Enclosing the natural occupation numbers of thiopyrylium

Thiopyrylium, C₅H₅S⁺, is the planar ring S–CH–CH–CH–CH–CH, numbered 1 to 6 in that order. The ring atoms lie on a circle in the yz plane, with z pointing from its centre to S1 and numbers increasing from +z towards +y, and outside bonds are radial. Its bonds, and their symmetric copies, are S1–C2 = 1.69, C2–C3 = 1.39, C3–C4 = 1.40 and C–H = 1.09 Å. Ĥ is the Coulomb Hamiltonian of 6 π electrons (44 more are frozen) in 6 orbitals: π₁² π₂² π₃² of Hartree–Fock (RHF) in cc-pVDZ, and the 3 virtual π combinations closest to the STO-3G space. Its rounded integrals define a finite-basis problem, not the continuum one. Energies are in mEh, with totals counted from E(RHF) = −589.526 Eh. The Fock levels are π₁ −734 (33% on S1), π₂ −587 (40% on S1), π₃ −575 (28% each on C2 and C6), π₄ −97 (29% on C4), π₅ 9 (28% each on C3 and C5) and π₆ 198 (30% on C4). Percentages are uncertified weights of orbitals on atoms and, below, of vectors in excitations i → a of the RHF determinant (only the largest are listed).

ψ is the lowest of 95 ¹A₁ states (in C₂v), and n₁ ≥ … ≥ n₆ are the eigenvalues of its spin-summed one-electron density matrix. Given sharp floors L under its energy and β under the next level, bound them from the energies E and occupations of trial states φ: the normalized Møller–Plesset wavefunctions through a given order. Bounds are rounded outwards. Widths are taken from the printed bounds; other table entries, intermediate steps and diagnostics use unrounded values.

As an exception, sums of occupations come from their rounded bounds. The margin (±) from Weyl's inequality is rounded up.

The second ¹A₁ level (72% π₂ → π₄), rounded down, is β = 214. A verified Cholesky factorization of Ĥ − β plus a rank-one term proves that only ψ lies below it (this step needs the whole matrix, and is not timed below). A converged Temple bound gives L ≈ −61.167. By Eckart, the angle between φ and ψ has sin²θ ≤ (E − L)/(β − L). Half of any orbital's occupation is a probability, sin²α, and no measurement separates two states by more than their angle, so α moves by at most θ. By min–max this holds for each n_k.

Order 2 lies 3.1549 above L, so θ ≤ arcsin √(3.1549/275.167) ≈ 0.1073. Its n₄ = 0.0501 has α = 0.1589, so ψ's lies between 2 sin²(0.1589 − θ) and 2 sin²(0.1589 + θ), in [0.005, 0.139]. Its n₃ = 1.9479 has α = 1.4087, so ψ's lies between 2 sin²(1.4087 − θ) and 2 sin²(1.4087 + θ), in [1.858, 1.994]. Weyl's inequality with the trace distance gives only n₄ = 0.0501 ± 0.215, which does not even prove it positive. The last column divides by the uncertified true n₄ = 0.0735.
φ | dimension | ms to find φ | E − L | θ ≤ | true θ (uncertified) | n₃ of φ | of ψ | n₄ of φ | of ψ | width/n₄
RHF | 1 | <0.1 | 61.2 | 0.491 | 0.29 | 2 | [1.555, 2] | 0 | [0, 0.445] | 6.1
order 1 | 31 | 0.2 | 11.8 | 0.209 | 0.14 | 1.9707 | [1.789, 2] | 0.0293 | [0, 0.211] | 2.9
order 2 | 89 | 0.3 | 3.15 | 0.108 | 0.078 | 1.9479 | [1.858, 1.994] | 0.0501 | [0.005, 0.139] | 1.8
order 3 | 95 | 0.3 | 0.964 | 0.0593 | 0.045 | 1.9361 | [1.887, 1.972] | 0.0610 | [0.026, 0.109] | 1.1
order 4 | 95 | 0.4 | 0.315 | 0.0339 | 0.026 | 1.9304 | [1.903, 1.954] | 0.0667 | [0.044, 0.094] | 0.68
order 6 | 95 | 0.6 | 0.0347 | 0.0113 | 0.0087 | 1.9265 | [1.917, 1.935] | 0.0716 | [0.063, 0.081] | 0.24
order 8 | 95 | 0.8 | 0.00329 | 0.00346 | 0.0026 | 1.9257 | [1.9230, 1.9283] | 0.0730 | [0.0704, 0.0757] | 0.072

With order 8's θ ≤ 0.00346:
occupation | φ's natural orbital | in φ | α | in ψ
n₁ | 98% π₁ | 1.9687 | 1.4453 | [1.9669, 1.9704]
n₂ | 98% π₂ | 1.9377 | 1.3933 | [1.9352, 1.9401]
n₃ | 100% π₃ | 1.9257 | 1.3768 | [1.9230, 1.9283]
n₄ | 99% π₄ | 0.0730 | 0.1922 | [0.0704, 0.0757]
n₅ | 100% π₅ | 0.0644 | 0.1805 | [0.0620, 0.0670]
n₆ | 99% π₆ | 0.0306 | 0.1239 | [0.0288, 0.0323]

The weak occupations, from n₄ on, add up to [0.161, 0.175], while 6 less the others gives [0.161, 0.175]. Between 0.02 and 1.98, a common rule for choosing active orbitals, lie n₁ to n₆, and provably no others. Lowering L by 0.1 would widen n₄ to [0.059, 0.089], by 1 to [0.034, 0.125] and by 10 to [0, 0.277].